The first gap of the optical superlattice −3 cos 2x + 8 cos 10x

An atom on the infinite line has H = −d²/dx² + V with V = −3 cos 2x + 8 cos 10x, of period π, in recoil units. Bound the gap between bands 1 and 2.

Bounds are rounded outwards (lower ones down, upper ones up). Percentages, and bounds on the gap for this V, come from the printed numbers.

V is even, so by Floquet theory gap n lies between the levels aₙ and bₙ that grow out of cos nx and sin nx. Here they are a₁ and b₁, of antiperiod π. Subdividing the period proves V ≥ v = −10.5, against −11 from the amplitudes alone.

a₁ is the lowest level among cos x, cos 3x, cos 5x, …, where
V cos x = −1.5 cos x − 1.5 cos 3x + 4 cos 9x + 4 cos 11x
V cos 3x = −1.5 cos x − 1.5 cos 5x + 4 cos 7x + 4 cos 13x
V cos 5x = −1.5 cos 3x + 4 cos 5x − 1.5 cos 7x + 4 cos 15x
V cos 7x = 4 cos 3x − 1.5 cos 5x − 1.5 cos 9x + 4 cos 17x
V cos 9x = 4 cos x − 1.5 cos 7x − 1.5 cos 11x + 4 cos 19x
Twice the mean of f(H − E)g, for f and g up to cos 9x, is the matrix

  [−0.5 − E, −1.5, 0, 0, 4]
  [−1.5, 9 − E, −1.5, 4, 0]
  [0, −1.5, 29 − E, −1.5, 0]
  [0, 4, −1.5, 49 − E, −1.5]
  [4, 0, 0, −1.5, 81 − E]

At E = −0.93 its pivots in Gaussian elimination (exact in sign) are 0.430, 4.70, 29.5, 46.5 and −1.23. As one is negative, min–max gives a₁ < −0.93. On the omitted waves H − E ≥ q² + v − E, where q ≥ 11 is the wave number. So the Schur complement is at least the matrix minus Σ uuᵀ/(q² + v − E), with u each wave's column of couplings. For the lower bound take E = −1.09:

omitted | u | denominator
cos 11x | (4, 0, 0, 0, −1.5) | 121 − 10.5 + 1.09 = 111.59
cos 13x | (0, 4, 0, 0, 0) | 169 − 10.5 + 1.09 = 159.59
cos 15x | (0, 0, 4, 0, 0) | 225 − 10.5 + 1.09 = 215.59
cos 17x | (0, 0, 0, 4, 0) | 289 − 10.5 + 1.09 = 279.59
cos 19x | (0, 0, 0, 0, 4) | 361 − 10.5 + 1.09 = 351.59

The entries that change are
(1, 1): 0.59 − 16/111.59 ≈ 0.44662
(1, 5): 4 + 6/111.59 ≈ 4.05377
(2, 2): 10.09 − 16/159.59 ≈ 9.98974
(3, 3): 30.09 − 16/215.59 ≈ 30.01579
(4, 4): 50.09 − 16/279.59 ≈ 50.03277
(5, 5): 82.09 − 2.25/111.59 − 16/351.59 ≈ 82.02433

The pivots become 0.447, 4.95, 29.6, 46.8 and 3.91. As none is negative, a₁ ≥ −1.09.

b₁ is the lowest level among sin x, sin 3x, sin 5x, …, where
V sin x = 1.5 sin x − 1.5 sin 3x − 4 sin 9x + 4 sin 11x
V sin 3x = −1.5 sin x − 1.5 sin 5x − 4 sin 7x + 4 sin 13x
V sin 5x = −1.5 sin 3x − 4 sin 5x − 1.5 sin 7x + 4 sin 15x
V sin 7x = −4 sin 3x − 1.5 sin 5x − 1.5 sin 9x + 4 sin 17x
V sin 9x = −4 sin x − 1.5 sin 7x − 1.5 sin 11x + 4 sin 19x
Up to sin 9x the matrix is

  [2.5 − E, −1.5, 0, 0, −4]
  [−1.5, 9 − E, −1.5, −4, 0]
  [0, −1.5, 21 − E, −1.5, 0]
  [0, −4, −1.5, 49 − E, −1.5]
  [−4, 0, 0, −1.5, 81 − E]

At E = 1.96 its pivots are 0.540, 2.87, 18.3, 40.8 and −3.44. As one is negative, b₁ < 1.96. For the lower bound take E = 1.81:

omitted | u | denominator
sin 11x | (4, 0, 0, 0, −1.5) | 121 − 10.5 − 1.81 = 108.69
sin 13x | (0, 4, 0, 0, 0) | 169 − 10.5 − 1.81 = 156.69
sin 15x | (0, 0, 4, 0, 0) | 225 − 10.5 − 1.81 = 212.69
sin 17x | (0, 0, 0, 4, 0) | 289 − 10.5 − 1.81 = 276.69
sin 19x | (0, 0, 0, 0, 4) | 361 − 10.5 − 1.81 = 348.69

The entries that change are
(1, 1): 0.69 − 16/108.69 ≈ 0.54279
(1, 5): −4 + 6/108.69 ≈ −3.94480
(2, 2): 7.19 − 16/156.69 ≈ 7.08789
(3, 3): 19.19 − 16/212.69 ≈ 19.11477
(4, 4): 47.19 − 16/276.69 ≈ 47.13217
(5, 5): 79.19 − 2.25/108.69 − 16/348.69 ≈ 79.12341

The pivots become 0.543, 2.94, 18.4, 41.0 and 1.01. As none is negative, b₁ ≥ 1.81.

So 2.74 ≤ b₁ − a₁ ≤ 3.05. With other numbers of waves in each sector:

waves | a₁ | b₁ | uncertainty/gap | time
1 | [−2.8, −0.4] | [−2.1, 2.6] | 246% | 2 ms
2 | [−1.11, −0.73] | [1.77, 2.18] | 27% | 3 ms
3 | [−1.11, −0.73] | [1.77, 2.17] | 27% | 2 ms
4 | [−1.11, −0.74] | [1.77, 2.15] | 26% | 2 ms
5 | [−1.09, −0.93] | [1.81, 1.96] | 11% | 2 ms
6 | [−1.0682, −1.0652] | [1.8236, 1.8295] | 0.31% | 3 ms
7 | [−1.06799, −1.06782] | [1.82401, 1.82423] | 0.013% | 3 ms
8 | [−1.06799, −1.06782] | [1.82401, 1.82419] | 0.012% | 2 ms
9 | [−1.06799, −1.06783] | [1.82401, 1.82417] | 0.011% | 2 ms
10 | [−1.067987, −1.067945] | [1.824017, 1.824057] | 0.0028% | 2 ms
11 | [−1.06798576, −1.06798523] | [1.8240187, 1.8240198] | 5.6×10⁻⁵% | 3 ms

The gap therefore lies in [2.89200393, 2.89200556].

A band's Wannier function is centred on x = 0 if its two edges have the same parity, and on π/2 otherwise (Kohn, Zak). Certified with up to 24 waves, and rounded outwards:

band | bottom | top | centre
1 | a₀ ≥ −1.266 | a₁ ≤ −1.067 | 0
2 | b₁ ≥ 1.824 | b₂ ≤ 3.423 | 0
3 | a₂ ≥ 4.377 | b₃ ≤ 8.632 | π/2

Changing one amplitude:

amplitude of cos 10x | a₁ − b₁
−8 | [−2.90, −2.89]
0 | [−2.90, −2.89]
4 | [−2.90, −2.89]
8 | [−2.90, −2.89]
16 | [−2.88, −2.87]
24 | [−2.85, −2.84]